Temple and Schur bounds for Fe₃Cr₂ as an edge-capped cubane

Sites 1, 2, 5 are Fe³⁺ (s = 5/2); sites 3, 4 are Cr³⁺ (s = 3/2). H = Σ J Sᵢ·Sⱼ over 8 bonds (model values, cm⁻¹):
J = 30 on 1–3, 1–4, 2–3, 2–4
J = 20 on 1–2, 3–4
J = 10 on 1–5, 2–5
Bound E(S), the lowest energy of total spin S, and find the ground state's spin.

Bounds are rounded outwards (lower ones down, upper ones up), and the squared elements w and the terms of Schur's sum are rounded up. Errors and differences come from the printed numbers.

With S(…) summing spins, H is H₀ = 20 S₁·S₂ + 20 S₃·S₄ + 30 S(1,2)·S(3,4) + 10 S(1,2,3,4)·S₅ plus V = −10 S₃·S₅ − 10 S₄·S₅. If S(1,2), S(3,4) and S(1,2,3,4) have spins a, b and c, H₀ has Kambe's levels ε = −5 a(a+1) − 5 b(b+1) + 10 c(c+1) + 5 S(S+1) − 293.75. Piece by piece,
  −10 S₃·S₅ ≥ −10×(3/2)×(5/2) = −37.5
  −10 S₄·S₅ ≥ −10×(3/2)×(5/2) = −37.5
So V ≥ −37.5 − 37.5 = −75.

By Weyl, a sector's nth level is at least its nth ε − 75; ρ is this bound for n = 2. Its first Kambe state has ⟨H⟩ = η ≥ E, where each bond of V adds J × projection factors × the dot product of the groups it joins. V's squared elements w to other states follow from 6j symbols, and only nonzero ones are listed. Temple gives E ≥ η − Σw/(ρ − η) if η < ρ. The Schur complement gives E ≥ L if L < ρ and Σ w/(ε − 75 − L) ≤ η − L.

S = 1/2, 29 multiplets: (a, b, c) = (5, 3, 2) at ε = −440, (4, 3, 2) at −390, (5, 3, 3) at −380, (4, 2, 2) at −360, …
  η = −440 − 10×(−1/2)×(−7) − 10×(−1/2)×(−7) = −510, and ρ = −465.
  To (5, 3, 3) at −380: w = (−10 − 10)²×5/8 = 250
  Temple: E ≥ −510 − 250/45 ≥ −515.56, worse than Weyl's −515.
  Schur: L = −514.23 works, as 250/59.23 ≤ 4.221 ≤ 4.23.

S = 3/2, 52 multiplets: (a, b, c) = (5, 3, 2) at ε = −425, (4, 3, 1) at −415, (3, 3, 1) at −375, (4, 3, 2) at −375, …
  η = −425 − 10×(−1/2)×(−11/2) − 10×(−1/2)×(−11/2) = −480, and ρ = −490.
  To (5, 3, 3) at −365: w = (−10 − 10)²×16/7 < 914.3
  Temple fails, as η ≥ ρ.
  Schur: L = −496.26 works, as 914.3/56.26 ≤ 16.252 ≤ 16.26.

Diagonalization certifies −512.32929 ≤ E(1/2) ≤ −512.32928. Errors from that upper end, relative to η − E ≈ −510 + 512.32928 = 2.32928, with Schur and Ritz keeping the lowest Kambe states exactly:
  Weyl: ≥ −515 (115%)
  Temple: ≥ −515.56 (139%)
  1 to 2 states: ≥ −514.23 (82%), ≤ −510 (100%)
  3 states: ≥ −512.32929 (<0.01%), ≤ −512.32928 (<0.01%)
Second-order perturbation theory, −510 − 250/60 ≈ −514.17, is too low by 79% of η − E.

For other spins Weyl gives E(5/2) ≥ −475 from (5, 3, 2), E(7/2) ≥ −440 from (5, 3, 2), E(9/2) ≥ −395 from (5, 3, 2), and no less for the rest. So S = 1/2 is lowest, by between −496.26 + 512.32928 = 16.06928 and −480 + 512.32929 = 32.32929 cm⁻¹.